Is there a complete gap above band 2 of a hexagonal lattice with space group P6₃?

An atom in the infinite continuum has H = −∇² + V with

V = −[sin x − sin y − sin(x − y)] sin z − 1.5 [sin x − sin y − sin(x − y)] cos z + 0.8 [sin(2x − y) − sin(x − 2y) − sin(x + y)] sin z.

The coordinates are the phases bᵢ·r of the cell's reciprocal basis, so ∇² = ∂x² + ∂x∂y + ∂y² + 1.5∂z², with energies in units of ħ²b₁²/2m. Reciprocal vectors G = (h, j, l) have integer entries, and |G|² = h² + hj + j² + 1.5l². Bound Δ = min E₃(k) − max E₂(k), over the whole Brillouin zone of the primitive cell.

Bounds are rounded outwards (lower ones down, upper ones up), and squared distances are rounded up. Percentages and bounds on Δ come from the printed numbers, unless marked “before rounding” or “by slope”.

Term by term V ≥ −(1×3 + 1.5×3 + 0.8×3) = −9.9, and subdividing the cell proves V ≥ v = −4.69. Treated as separate oscillators (uncertified), the wells give Δ ≈ 2.2.

well at (in units of π) | per primitive cell | V | curvatures κ | quanta √(2κ) | lowest level
(2/3, 4/3, 0.19) | 2 | −4.68 | 2.34, 2.34, 7.03 | 2.16, 2.16, 3.75 | −0.65

Symmetry and time reversal leave 1/12 of the zone, a polyhedron with corners Γ = (0, 0, 0), K′ = (2/3, −1/3, 0), K = (1/3, 1/3, 0), A = (0, 0, 1/2), H′ = (2/3, −1/3, 1/2) and H = (1/3, 1/3, 1/2), where |k|² ≤ 17/24. Plane waves up to a cutoff give upper bounds. On the rest H(k) ≥ d(G) = (|G| − |k|max)² − 4.69. If every d exceeds 0.3, subtracting Σ V|G⟩⟨G|V/(d − 0.3) over them (Schur) gives a lower matrix, whose levels below 0.3 are lower bounds at every k. Where a coarse search puts the edges, the two matrices give:

G² up to | waves | least d | E₂ at Γ | E₃ at K′
3 | 27 | (√4 − 0.842)² − 4.69 ≈ −3.3 | ≤ −0.663, no lower bound | ≤ 0.209, no lower bound
6 | 59 | (√7 − 0.842)² − 4.69 ≈ −1.4 | ≤ −0.918, no lower bound | ≤ −0.062, no lower bound
10.5 | 149 | (√12 − 0.842)² − 4.69 ≈ 2.2 | [−1.138, −1.094] | [−0.161, −0.113]
16.5 | 271 | (√17.5 − 0.842)² − 4.69 ≈ 6.5 | [−1.1046, −1.1024] | [−0.1259, −0.1237]
22.5 | 451 | (√24 − 0.842)² − 4.69 ≈ 11.8 | [−1.10326, −1.10312] | [−0.124730, −0.124638]

With 451 waves, the symmetry points and corners show that Δ ≤ −0.124 + 1.104 = 0.98:

k | levels for V = 0 | lower bands, roughly | E₂ | E₃
Γ | 0, 1 (×6) | −1.26 | [−1.104, −1.103] | [0.152, 0.153]
M = (1/2, 0, 0) | 1/4 (×2), 3/4 (×2) | −1.21 | [−1.157, −1.156] | [−0.058, −0.057]
K′ | 1/3 (×3) | −1.18 | [−1.181, −1.180] | [−0.125, −0.124]
A | 3/8 (×2), 11/8 (×12) | −1.17 | [−1.176, −1.174] | [0.168, 0.169]
L = (1/2, 0, 1/2) | 5/8 (×4) | −1.17 | [−1.170, −1.169] | [0.120, 0.121]
H′ | 17/24 (×6) | −1.17 | [−1.170, −1.168] | [0.132, 0.133]

In between, use that H(k) − |k|² is affine in k. Cut the domain into eight cells and freeze the two lowest states of each centre. Their top Ritz value is at least E₂ and convex in k, so the corners prove E₂ ≤ −0.923:

corners (worst 6 cells) | top Ritz value there
(1/6, 1/6, 1/4), K′, K, H | −1.089, −0.923, −1.079, −0.974
(1/3, −1/6, 1/4), K′, H′, H | −1.098, −0.975, −1.067, −0.936
(1/6, 1/6, 1/4), K′, (1/3, −1/6, 1/4), H | −1.097, −0.955, −1.097, −0.960
Γ, K′, K, (1/6, 1/6, 1/4) | −0.974, −1.004, −1.059, −1.060
Γ, A, (1/3, −1/6, 1/4), (1/6, 1/6, 1/4) | −0.975, −1.044, −1.096, −1.096
Γ, K′, (1/3, −1/6, 1/4), (1/6, 1/6, 1/4) | −0.994, −1.030, −1.107, −1.054

For E₃, cut the domain afresh, and in each cell add to the lower matrix a large multiple of the projector on the centre's two lowest states. That has rank two, so the least eigenvalue μ is still at most E₃. For any point c, μ − |k − c|² is concave in k, so its least value at the corners bounds the whole cell. With rounded entries this gives E₃ ≥ −0.266:

corners (worst 6 cells) | μ there | c | squared distance to c | least difference
Γ, K′, H′, H | 0.005, −0.159, 0.069, 0.011 | (0.5, −0.07, 0.18) | 0.269, 0.102, 0.207, 0.277 | −0.266
(1/6, 1/6, 1/4), K′, K, (1/2, 0, 1/4) | −0.003, −0.188, −0.164, −0.013 | (0.51, −0.02, 0) | 0.183, 0.074, 0.094, 0.095 | −0.262
Γ, (1/3, −1/6, 0), K, (5/12, −1/12, 1/8) | 0.060, −0.038, −0.189, −0.048 | (0.33, 0.23, 0) | 0.238, 0.157, 0.012, 0.102 | −0.201
(1/3, −1/6, 0), (1/2, 0, 0), K, (5/12, −1/12, 1/8) | −0.054, −0.066, −0.172, −0.044 | (0.33, 0.2, 0) | 0.134, 0.035, 0.019, 0.087 | −0.191
Γ, (5/12, −1/12, 1/8), K, (1/6, 1/6, 1/4) | 0.054, −0.051, −0.172, 0.026 | (0.28, 0.28, 0) | 0.236, 0.125, 0.009, 0.133 | −0.182
Γ, A, H′, H | 0.086, 0.129, 0.014, 0.015 | (0.31, 0, 0.31) | 0.241, 0.151, 0.174, 0.174 | −0.160

Conversely, E₂ ≥ −1.10326 at Γ and E₃ ≤ −0.124638 at K′, so Δ ≤ 0.978622. The slack is the distance to that, as a share of its size. Now bisect the worst cell repeatedly, each half keeping its parent's bound if that is better. Here the corner values and distances aren't rounded. For comparison, the last column uses only that √(E + 4.69) has slope at most 1 in k, with at least as many cells.

cells | max E₂ ≤ | min E₃ ≥ | Δ ≥ | slack | time | Δ ≥, by slope
3 + 3 | −0.811 | −0.287 | 0.524 | 46% | 1.5 s | −3.118
8 + 8 | −0.923 | −0.263 | 0.660 | 33% | 5.1 s | −2.582
40 + 40 | −1.055 | −0.142 | 0.913 | 6.7% | 29 s | −1.064
200 + 200 | −1.1007 | −0.1248 | 0.9759 | 0.28% | 150 s | −0.166

So 0.9759 ≤ Δ ≤ 0.978622, and the gap is complete. Before rounding, the cutoff's uncertainty in the two levels behind the upper bound makes up 8.5% of this interval. Discarding the cells whose bounds rule them out puts the minimum within 0.02 of K′, up to symmetry. The oscillator estimate is about 2.2 to 2.3 times the gap.

The same proof at other depths gives:

V scaled by | max E₂ | min E₃ | Δ
0.25 | [0.708, 0.712] | [0.310, 0.311] | [−0.402, −0.397]
0.5 | [0.180, 0.182] | [0.238, 0.239] | [0.056, 0.059]
0.75 | [−0.433, −0.432] | [0.097, 0.101] | [0.529, 0.534]
1 | [−1.10326, −1.1007] | [−0.1248, −0.124638] | [0.9759, 0.978622]

The gap opens between 0.25 and 0.5 times this depth.